A particle on a graph of eight sites and ten bonds with one lead

A particle hops with amplitude −1 along the bonds 1–2, 1–3, 2–4, 3–5, 3–6, 4–5, 4–6, 5–7, 6–8, 7–8, and along semi-infinite chains: one at site 6. The graph's sites have energies ε, and the chains' sites 0. Is the bottom of the spectrum, E₀, a bound state below the band edge −2?
  (a) ε = (0, −1, 1, 1, −1, 0, 1, −1)
  (b) ε = (0, 0, 0, 0, 0, 0, 0, 0)
  (c) ε = (0, 0, 0, 0, 0, 0, 0, −1)
  (d) ε = (1, 1, 1, 2, 3, 0, 0, 0)

Bounds are rounded outwards (lower ones down, upper ones up). Percentages come from the rounded numbers as printed.

(a) No hopping is positive, so for any positive ψ, H minus the ratios Hψ/ψ is a sum of squares. The least ratio is therefore a lower bound, even if ψ is not normalizable. Let ψ change by a factor x with each step out along a chain, where the ratio is then −x − 1/x. With x = 3/7 and ψ = (9, 13, 12, 13, 19, 17, 9, 15), Hψ on the graph is
  −13 − 12 = −25, −13 − 9 − 13 = −35, 12 − 9 − 19 − 17 = −33, 13 − 13 − 19 − 17 = −36, −19 − 12 − 13 − 9 = −53, −12 − 13 − 15 − 51/7 = −331/7, 9 − 19 − 15 = −25, −15 − 17 − 9 = −41
The least ratio is −53/19 there and −58/21 outside, so E₀ ≥ −53/19 ≥ −2.7895.

For an upper bound, take x = 3/7 and ψ = (4, 5, 5, 5, 8, 7, 4, 6). A chain at site i has the amplitudes ψᵢx, ψᵢx², …, which add ψᵢ²x²/(1 − x²) to the squared norm and −2ψᵢ²x/(1 − x²) to the energy. Over the chains Σψᵢ² = 49, so ⟨H⟩ = [−2(20 + 20 + 25 + 40 + 35 + 40 + 35 + 32 + 42 + 24) − 25 + 25 + 25 − 64 + 16 − 36 − 49·(21/20)]/[256 + 49·(9/40)] = −2678/971 ≤ −2.7579. As that is below −2, the particle binds.

Hence −2.7895 ≤ E₀ ≤ −2.7579, a gap of 4.2% of the trial state's binding energy (2.7579 − 2 = 0.7579). Numerically (uncertified) E₀ ≈ −2.7621, so the lower bound has 87% of the slack.

(b) With x = 4/9 and ψ = (14, 14, 23, 23, 22, 27, 14, 15), Hψ is
  −14 − 23 = −37, −14 − 23 = −37, −14 − 22 − 27 = −63, −14 − 22 − 27 = −63, −23 − 23 − 14 = −60, −23 − 23 − 15 − 12 = −73, −22 − 15 = −37, −27 − 14 = −41
The least ratio is −63/23 there and −97/36 outside, so E₀ ≥ −63/23 ≥ −2.7392.

For an upper bound, take x = 3/7 and ψ = (3, 3, 5, 5, 5, 6, 3, 3). Over the chains Σψᵢ² = 36, so ⟨H⟩ = [−2(9 + 15 + 15 + 25 + 30 + 25 + 30 + 15 + 18 + 9) − 36·(21/20)]/[147 + 36·(9/40)] = −4198/1551 ≤ −2.7066. As that is below −2, the particle binds.

Hence −2.7392 ≤ E₀ ≤ −2.7066, a gap of 4.6% of the trial state's binding energy (2.7066 − 2 = 0.7066). Numerically E₀ ≈ −2.7097, so the lower bound has 90% of the slack.

(c) With x = 3/7 and ψ = (11, 11, 20, 20, 20, 26, 16, 23), Hψ is
  −11 − 20 = −31, −11 − 20 = −31, −11 − 20 − 26 = −57, −11 − 20 − 26 = −57, −20 − 20 − 16 = −56, −20 − 20 − 23 − 78/7 = −519/7, −20 − 23 = −43, −23 − 26 − 16 = −65
The least ratio is −519/182 there and −58/21 outside, so E₀ ≥ −519/182 ≥ −2.8517.

For an upper bound, take x = 2/5 and ψ = (4, 4, 7, 7, 7, 9, 5, 8). Over the chains Σψᵢ² = 81, so ⟨H⟩ = [−2(16 + 28 + 28 + 49 + 63 + 49 + 63 + 35 + 72 + 40) − 64 − 81·(20/21)]/[349 + 81·(4/21)] = −7190/2551 ≤ −2.8185. As that is below −2, the particle binds.

Hence −2.8517 ≤ E₀ ≤ −2.8185, a gap of 4.1% of the trial state's binding energy (2.8185 − 2 = 0.8185). Numerically E₀ ≈ −2.8201, so the lower bound has 95% of the slack.

(d) With x = 2/3 and ψ = (6, 6, 13, 10, 7, 28, 12, 19), Hψ is
  6 − 6 − 13 = −13, 6 − 6 − 10 = −10, 13 − 6 − 7 − 28 = −28, 20 − 6 − 7 − 28 = −21, 21 − 13 − 10 − 12 = −14, −13 − 10 − 19 − 56/3 = −182/3, −7 − 19 = −26, −28 − 12 = −40
The least ratio is −13/6 there and −13/6 outside, so E₀ ≥ −13/6 ≥ −2.1667.

For an upper bound, take x = 2/3 and ψ = (2, 2, 4, 3, 2, 9, 4, 6). Over the chains Σψᵢ² = 81, so ⟨H⟩ = [−2(4 + 8 + 6 + 8 + 36 + 6 + 27 + 8 + 54 + 24) + 4 + 4 + 16 + 18 + 12 − 81·(12/5)]/[170 + 81·(4/5)] = −1256/587 ≤ −2.1396. As that is below −2, the particle binds.

Hence −2.1667 ≤ E₀ ≤ −2.1396, a gap of 19% of the trial state's binding energy (2.1396 − 2 = 0.1396). Numerically E₀ ≈ −2.1440, so the lower bound has 84% of the slack.